Is there a gap in a qubit chain with the moves 001 ↔ 011 ↔ 111 and 101 ↔ 110?

Each site of an infinite chain has the states |0⟩, |1⟩, and H = Σhᵢ, where hᵢ acts on 3 consecutive sites as P₁ + P₂ + P₃, with orthogonal projectors on
P₁: |001⟩ − |011⟩ + 2|111⟩
P₂: 3|101⟩ − 2|110⟩
P₃: |100⟩
Bound Δ, the infimum of the positive spectrum over all finite defects and domain walls between zero-energy states.

All bounds are rounded outwards (lower ones down, upper ones up). The percentage width comes from the printed bounds, as does the percentage after “at least”, which is rounded down.

Up to period 3, the repeating pattern on which no term acts is 0.

Upper bounds. H maps a finite defect in such patterns only to other shapes and positions of it, and any positive level among these is at least Δ (z is the Bloch phase per step, tried at ±1). A search of hundreds of defects for low levels gave this example:
- …000 1 000… reaches more than 1000 shapes. Keeping 3, 10, 40, 200, 1000 of them, always adding the narrowest neighbour (widths up to 3, 5, 7, 9, 11), and minimizing ⟨H²⟩/⟨H⟩, which ignores zero modes, gives Δ ≤ 1.106, 1.039, 1.0255, 1.0244, 1.0244, the last at z = 1.

On 4 sites, h₁+h₂ splits the strings on which it acts into connected classes:
the 11 strings connected to 0001: eigenvalues 0 (×3), 0.0321, 0.351, 0.731, 0.874, …
0100 (and 1 more with this spectrum): 1
1010 1100: [[9,−6], [−6,17]]/13, characteristic polynomial 13x² − 26x + 9, eigenvalues (13 − 2√13)/13, (13 + 2√13)/13

On 5 sites, h₁+h₂+h₃ has these classes:
the 27 strings connected to 00001: eigenvalues 0, 0.0218, 0.0271, 0.0444, 0.304, …
01000 (and 1 more with this spectrum): 1
10100 11000: [[22,−6], [−6,17]]/13, eigenvalues 1, 2

Lower bounds. Let εₘ be the least nonzero level of m consecutive terms with open ends. Terms more than 2 apart commute, so their products are ≥ 0, and ‖h‖ ≤ 1. Squaring the block and adding its translates, as Knabe did, then gives Δ ≥ (mεₘ − 2²)/(m − 2), which no length below makes positive. More flexibly, a semidefinite program makes Σᵢⱼhᵢhⱼ/(m − |i − j|) − γΣhᵢ/m + Y⊗1 − 1⊗Y ≥ 0 on the block, where Y acts on the excited states of m − 1 terms, within each class of strings that they connect. Over all translates Y cancels and only distant products are missing, so H² ≥ γH and Δ ≥ γ.
m | largest matrix | εₘ ≥ | in the class of | unknowns in Y | γ | seconds
3 | 27 | 0.0218 | 00001 | 41 | fails (≈ −0.36) | 0.03
4 | 59 | 0.0179 | 000001 | 356 | 0.196 | 0.1
5 | 123 | 0.0207 | 0000001 | 1775 | 0.925 | 3
6 | 251 | 0.0210 | 00000001 | 7631 | 1.0201 | 89

What mattered at m = 5. Each version of that inequality is limited by a worst block state (uncertified), whose products at distance 0, 1, … add up to about the best γ, in units of its energy. With Y = 0 it has <1, 6, 53, 13, 28% of its energy on successive terms, whereas Y forces equal shares.
version | % of its energy in the leading parts of h | products by distance | γ
Y = 0 | P₁: 95, P₂: 3, P₃: 2 | 1.000, −0.548, −0.941, 0.113, 0.019 | none
no products beyond distance 2 | P₂: 48, P₃: 28, P₁: 24 | 1.000, −0.600, 0.031 | 0.431
full | P₃: 59, P₂: 27, P₁: 14 | 1.000, −0.374, 0.071, 0.145, 0.084 | 0.925

So 1.0201 ≤ Δ ≤ 1.0244, a width of 0.42% of the upper bound. The level ε₆ ≤ 0.0211, with 1, 4, 25, 21, 25, 24% of its energy on successive terms, lies at least 97% below Δ: the ends put it inside the bulk gap.